Ground-state phase diagram of the Ising model on the checkerboard lattice

The infinite checkerboard lattice consists of the integer points (x, y) with x + y odd, with metric R² = x² + y². Only symmetries that also keep the grid of points with x and y both even count. Each site has a spin σ = ±1, and H = Σ J σᵢσⱼ, counting each pair once, with couplings labelled by symmetry class.

class | R² | example | pairs per site
1 | 2 | (1,0) to (0,1) | 2
2 | 4 | (−1,0) to (1,0) | 1
4 | 10 | (3,0) to (0,1) | 4

Bound the ground-state energy per site, E₀, for all real J₁, J₂ and J₄.

With spatial averages C = ⟨σᵢσⱼ⟩, the energy per site is E = 2J₁C₁ + J₂C₂ + 4J₄C₄. An inequality that holds in every state of a small cluster can be averaged over all the cluster's symmetry images. That makes it a linear constraint on these moments in any configuration, periodic or not. Below, a, b, c, … are the values on a cluster's sites, in order, and brackets give the classes of their pairs.

On the right triangle a (−1,0), b (1,0), c (0,1) [ac, bc in class 1; ab in 2], ⟨(a+b−c)²⟩ = 3 − 4C₁ + 2C₂ ≥ 1, as the sum is odd, so L₁ = 1 − 2C₁ + C₂ ≥ 0.
On the triangle a (1,0), b (3,0), c (0,1) [ac in 1; ab in 2; bc in 4], (b+c−a)² ≥ 1 gives L₂ = 1 − C₁ − C₂ + C₄ ≥ 0.
On (0,−1), (3,0), (0,1) [ac in 2; ab, bc in 4], (a−b+c)² ≥ 1 gives L₃ = 1 + C₂ − 2C₄ ≥ 0.
On the sites of L₃, (a+b+c)² ≥ 1 gives L₄ = 1 + C₂ + 2C₄ ≥ 0.
On the sites of L₂, (a−b+c)² ≥ 1 gives L₅ = 1 + C₁ − C₂ − C₄ ≥ 0.
On the sites of L₁, (a+b+c)² ≥ 1 gives L₆ = 1 + 2C₁ + C₂ ≥ 0.

These enclose a polytope with 5 vertices. As E is linear, its least value at a vertex bounds E₀ from below.

vertex | k with Lₖ = 0 | C₁ | C₂ | C₄ | E
I | 1, 2, 3, 5 | 1 | 1 | 1 | 2J₁ + J₂ + 4J₄
II | 2, 4, 5, 6 | −1 | 1 | −1 | J₂ − 2J₁ − 4J₄
III | 1, 3, 4, 6 | 0 | −1 | 0 | −J₂
IV | 1, 2, 4 | 1/2 | 0 | −1/2 | J₁ − 2J₄
V | 3, 5, 6 | −1/2 | 0 | 1/2 | 2J₄ − J₁

Periodic structures realize these:
I: σ = +1 everywhere.
II: σ = −1 only where x ≡ 0 mod 2 (2-site cell).
III: σ = −1 only where x + y ≡ 1 mod 4 (4-site √2×√2 cell).
IV: σ = −1 only where x − y ≡ 1, 3 mod 8 (8-site cell).
V: σ = −1 only where 3x + y ≡ 1, 3 mod 8 (8-site cell).

As all 5 are realized, the bound is always exact. A realized vertex is a ground state wherever no adjacent vertex (in brackets) is lower:
I: J₁ + 2J₄ ≤ 0 (II), J₁ + J₂ + 2J₄ ≤ 0 (III), J₁ + J₂ + 6J₄ ≤ 0 (IV), 3J₁ + J₂ + 2J₄ ≤ 0 (V).
II: J₁ + 2J₄ ≥ 0 (I), J₁ + 2J₄ ≥ J₂ (III), 3J₁ + 2J₄ ≥ J₂ (IV), J₁ + 6J₄ ≥ J₂ (V).
III: J₁ + J₂ + 2J₄ ≥ 0 (I), J₂ ≥ J₁ + 2J₄ (II), J₁ + J₂ ≥ 2J₄ (IV), J₂ + 2J₄ ≥ J₁ (V).
IV: J₁ + J₂ + 6J₄ ≥ 0 (I), J₂ ≥ 3J₁ + 2J₄ (II), 2J₄ ≥ J₁ + J₂ (III).
V: 3J₁ + J₂ + 2J₄ ≥ 0 (I), J₂ ≥ J₁ + 6J₄ (II), J₁ ≥ J₂ + 2J₄ (III).

The last table starts from the box in which each moment has its own range, and admits the Lₖ by cluster size. It counts the region's vertices and those that a structure realizes. The searches whose results were kept took 0.5 s.

inequalities | vertices | realized | relative volume
none | 8 | 2 | 6.00
up to 3 sites | 5 | 5 | 1.00